Two-sided bounds on the π ionization energies of methyl methacrylate

Methyl methacrylate, C₅H₈O₂, has the SMILES C=C(C)C(=O)OC, whose order numbers its heavy atoms. Its heavy atoms are held planar, with these (x, y, z) in Å and their images under x → −x: C1 (0, −1.45, 1.28), C2 (0, −0.14, 1.01), C3 (0, 0.93, 2.07), C4 (0, 0.37, −0.39), O5 (0, 1.56, −0.68), O6 (0, −0.61, −1.32), C7 (0, −0.16, −2.69), H on C1 (0, −2.19, 0.49), H on C1 (0, −1.81, 2.30), H on C3 (0.88, 1.58, 1.97), H on C3 (0, 0.49, 3.07), H on C7 (−0.89, 0.45, −2.89), H on C7 (0, −1.06, −3.29). π means odd in x. Ĥ is the Coulomb Hamiltonian of 8 of its 10 valence π electrons (46 electrons in all are frozen) in 8 orbitals: π₂² π₃² π₄² π₅² of Hartree–Fock (RHF) in cc-pVDZ, and the 4 virtual π combinations closest to the STO-3G space. Its rounded integrals define a finite-basis problem, not the continuum one. Energies are in eV, with totals counted from E(RHF) = −343.743 Eh. The Fock levels are π₂ −15.66 (35% each on C3 and H), π₃ −14.52 (29% on H), π₄ −12.36 (44% on O6), π₅ −10.20 (45% on C1), π₆ 5.18 (34% on C1), π₇ 9.74, π₈ 16.94 (52% on H) and π₉ 17.81. Percentages are uncertified weights of orbitals on atoms (all H together) and, below, of vectors in excitations i → a of the RHF determinant (only the largest are listed).

ψ is the lowest of 1764 ¹A′ states (in Cs). Bound the vertical ionization energies I₁ ≤ I₂ ≤ …, counted within each symmetry, to ²A″ states of C₅H₈O₂⁺ in the same orbitals, with trial spaces of up to n + 1 holes and n particles (1h, 2h1p, …) and sharp floors under higher levels. Bounds are rounded outwards. Widths are taken from the printed bounds; other table entries, intermediate steps and diagnostics use unrounded values.

As exceptions, the intervals for I + ε and comparisons between bounds come from the printed numbers. In the tables, the Ritz value θ₁ is an upper bound, and so is rounded up.

A converged Temple bound fixes ψ's energy at −1.4752. Counted from there, Ritz values θ_j are upper bounds on I_j. Let W be the Gram matrix of their residuals, with W₁₁ = σ₁². Let β_m be level m + 1, rounded down after an untimed diagonalization and proved by a Cholesky factorization, so that I_(m+1) ≥ β_m. If θ_m < β_m, the eigenvalues of the m×m matrix θ_j δ_jk − W_jk/√((β_m − θ_j)(β_m − θ_k)) are lower bounds on I₁ to I_m (Lehmann; Temple for m = 1).

²A″ has 2352 states, beginning with 93% π₅ hole, 88% π₄ hole, 87% π₃ hole and 88% π₂ hole, and β₁ = 11.91, β₂ = 14.18 and β₃ = 15.52. The bare π₅ hole has θ = 10.195 + 1.475, and 18% of its variance is from 2h1p terms; its largest part is 11% π₂² π₅ → π₉². At 3h2p, θ₁ = 10.422, θ₂ = 11.995, W₁₁ = 1.769, W₂₂ = 3.658 and |W₁₂| = 0.1455. Temple gives I₁ ≥ 10.422 − 1.769/(11.91 − 10.422) ≈ 9.23. For m = 2 the diagonal is 10.422 − 1.769/3.758 = 9.95 and 11.995 − 3.658/2.185 = 10.32, and the coupling 0.1455/√(3.758×2.185) = 0.0508, so I₁ ≥ 9.94 and I₂ ≥ 10.32.
space | size | ms | θ₁ | σ₁ | I₁ ≥ (m = 1) | I₁ ≥ (m = 2) | I₁ ≥ (m = 3) | I₂ without β₁ | I₃ without β₂
1h | 4 | 10 | 11.68 | 5.72 | −125 | −111 | – | [−1.39, 13.84] | ≤ 16.00
2h1p | 68 | 9 | 11.29 | 5.30 | −33.87 | −11.91 | −225 | [1.59, 12.98] | [4.67, 15.39]
3h2p | 412 | 18 | 10.43 | 1.33 | 9.23 | 9.94 | 10.04 | [10.89, 12.00] | [11.50, 14.27]
4h3p | 1176 | 150 | 10.41 | 0.938 | 9.81 | 10.16 | 10.22 | [11.49, 11.95] | [12.95, 14.22]
5h4p | 1940 | 640 | 10.3891 | 0.116 | 10.3802 | 10.3855 | 10.3864 | [11.905, 11.919] | [14.138, 14.183]
6h5p | 2284 | 990 | 10.3890 | 0.0598 | 10.3866 | 10.3880 | 10.3882 | [11.9154, 11.9184] | [14.170, 14.183]
At 5h4p, m = 3 is 3.3 times as tight as Temple.

The best bounds, including those from β, compare with Koopmans' theorem (ε is the Fock level, as rounded) as follows, for the distinct tabulated levels enclosed to within 2 eV:
state | largest part | I | width/I | Koopmans' −ε | I + ε
1 ²A″ | 93% π₅ hole | [10.3882, 10.3890] | 0.0077% | 10.20 | [0.1882, 0.1890]
2 ²A″ | 88% π₄ hole | [11.9154, 11.9184] | 0.025% | 12.36 | [−0.4446, −0.4416]
3 ²A″ | 87% π₃ hole | [14.18, 14.183] | 0.021% | 14.52 | [−0.340, −0.337]